²³Na in the p1/2–s1/2–d5/2 shell model with a surface delta force, spin 5/2

²³Na is modelled as five protons and six neutrons outside an inert ¹²C core, in the finite basis of the orbits 0p1/2, 1s1/2 and 0d5/2 at ε = 0, 3.1 and 3.9 MeV. They interact only through the surface delta force −4πA δ(Ω₁₂), with all radial integrals set to 1 and A = 1.2 MeV. Bound E, the lowest of the 1,151 levels with spin I = 5/2 and either parity.

After allowing for any numerical error, bounds are rounded outwards (lower ones down, upper ones up). Gaps come from the printed numbers, and each set of other percentages is rounded to sum to 100%, counting any unlisted rest.

Diagonal elements of the interaction V, in MeV:
p1/2–p1/2, J = 0, 1: −1.20, −1.20
p1/2–s1/2, J = 0, 1: −2.40, −1.60 (T = 0) and 0, −0.80 (T = 1)
p1/2–d5/2, J = 2, 3: −2.40, −1.37 (T = 0) and 0, −1.03 (T = 1)
s1/2–s1/2, J = 0, 1: −1.20, −1.20
s1/2–d5/2, J = 2, 3: −0.96, −2.40 (T = 0) and −1.44, 0 (T = 1)
d5/2–d5/2, J = 0…5: −3.60, −1.95, −0.82, −1.10, −0.34, −1.71
Between J = 0 pairs in p1/2, s1/2, d5/2, V ≈ [−1.20, −1.20, −2.08; −1.20, −1.20, −2.08; −2.08, −2.08, −3.60].

Average over all determinants of protons (p1/2)² (s1/2)² (d5/2)¹, neutrons (p1/2)² (s1/2)² (d5/2)². Pair counts times means of the unrounded V, isospin 0 then 1, are 3·(−1.200) + 3·(−1.200) for p1/2–p1/2, 4·(−1.800) + 12·(−0.600) for p1/2–s1/2, 3·(−1.800) + 9·(−0.600) for p1/2–d5/2, 3·(−1.200) + 3·(−1.200) for s1/2–s1/2, 3·(−1.800) + 9·(−0.600) for s1/2–d5/2 and (7/6)·(−1.543) + (11/6)·(−0.720) for d5/2–d5/2. With Σε = 24.1, this centroid, taken without regard to spin, is −29.42.

H is the sum over 55 pairs of V + (ε₁ + ε₂)/10, whose lowest eigenvalues, with their (J, T), are at least −5.425 (0⁺, 1), −2.955 (1⁺, 0), −2.746 (3⁺, 0) and −2.091 (0⁻, 0). So E ≥ 55·(−5.425) ≥ −298.38. By Sasaki's bound one pair state holds at most (11 − 1)/2 = 5 pairs, so filling the multiplets gives E ≥ 15·(−5.425) + 15·(−2.955) + 25·(−2.746) ≥ −194.35.

Minimizing ⟨H⟩ over two-body density matrices that obey necessary conditions gives a lower bound. Coupled to good angular momentum, the matrix has 30 entries, with ⟨I²⟩ = 35/4 (which fixes the spin only on average) and ⟨T²⟩ ≥ 3/4. D, Q and G require ⟨O†O⟩ ≥ 0 for O = aa, a†a† and a†a, and T1 and T2 require ⟨O†O + OO†⟩ ≥ 0 for a†a†a† and a†a†a, in blocks labelled by the rank, parity and isospin of O. Where a row's optimum clearly violates a block not yet imposed, one is named.
conditions | blocks, largest size | E ≥ | gap | violated eigenvalue | time
D | 16, 3 | −210.41 | 1312% | G(1⁺, 0): −6.7 | 20 ms
DQ | 32, 3 | −145.01 | 802% | G(1⁺, 0): −3.5 | 30 ms
DG | 36, 3 | −54.72 | 97% | Q(1⁺, 0): −0.21 | 30 ms
DQG | 52, 3 | −53.53 | 88% | T2(3/2⁺, 1/2): −0.27 | 40 ms
+T1 | 75, 8 | −49.17 | 54% | T2(3/2⁺, 1/2): −0.15 | 80 ms
+T2 | 102, 24 | −45.66 | 27% | – | 0.2 s
From above, diagonalization in the better parity sector (2,464 states, 0.2 s) gives −42.24. So −45.66 ≤ E ≤ −42.24 MeV, with the lower bound from the +T2 row, whose own certificate isn't printed. Gaps to that upper bound are shares of 12.82 MeV, the trial state's gain below the centroid.

In the trial state, the DQG certificate's squares make up its gap of 11.29 MeV (G 88%, D 7%, Q 5%). Of its 20 G blocks, these matter most. Listed, from unrounded values, are the lowest eigenvalue at the DQ optimum, the MeV lost if the block is dropped, its squares' value in the trial state, and the main transitions in its leading square.
block | eigenvalue | loss | value | transitions
(3⁺, 0) | −2.07 | 7.0 | 1.72 | 36% d5/2→s1/2, 34% d5/2→d5/2, 30% s1/2→d5/2
(1⁺, 0) | −3.50 | 2.7 | 0.64 | 53% p1/2→p1/2, 45% d5/2→d5/2
(1⁺, 1) | −1.52 | 2.7 | 1.75 | 57% d5/2→d5/2, 25% p1/2→p1/2, 18% s1/2→s1/2
(3⁺, 1) | −0.37 | 2.3 | 2.90 | 36% d5/2→s1/2, 33% d5/2→d5/2, 31% s1/2→d5/2
(3⁻, 0) | −1.83 | 1.2 | 0.60 | 69% d5/2→p1/2, 31% p1/2→d5/2
(2⁺, 1) | −0.37 | 0.49 | 1.61 | 37% d5/2→d5/2, 36% d5/2→s1/2, 27% s1/2→d5/2
(1⁻, 0) | −3.10 | 0.34 | 0.11 | 71% s1/2→p1/2, 29% p1/2→s1/2
(0⁻, 1) | −0.74 | 0.26 | 0.17 | 78% s1/2→p1/2, 22% p1/2→s1/2

The orbits' occupations (uncertified), and the number of pairs in the fullest J = 0 isotriplet:
optimum | p1/2 | s1/2 | d5/2 | pairs
DQ | 2.43 | 2.00 | 6.57 | 24.29
DQG | 3.13 | 2.07 | 5.80 | 3.77
+T1 | 3.32 | 2.40 | 5.28 | 3.58
+T2 | 3.56 | 2.65 | 4.80 | 3.14
diagonalization | 3.67 | 2.22 | 5.12 | 3.02

The lowest level of each of these spins, with the same H, has these two lower bounds and upper bound:
I | DQG | +T2 | E ≤
1/2 | −54.09 | −46.84 | −41.88
3/2 | −53.89 | −46.43 | −41.94
5/2 | −53.53 | −45.66 | −42.24
7/2 | −52.98 | −44.51 | −40.30
9/2 | −52.20 | −42.97 | −38.44
11/2 | −51.15 | −40.98 | −36.25
13/2 | −49.77 | −38.56 | −35.79
These figures can't order I = 1/2, 3/2, 7/2 or 9/2 against I = 5/2. Above the I = 5/2 level, I = 11/2 lies at 1.26 to 9.41 and I = 13/2 lies at 3.68 to 9.87 MeV.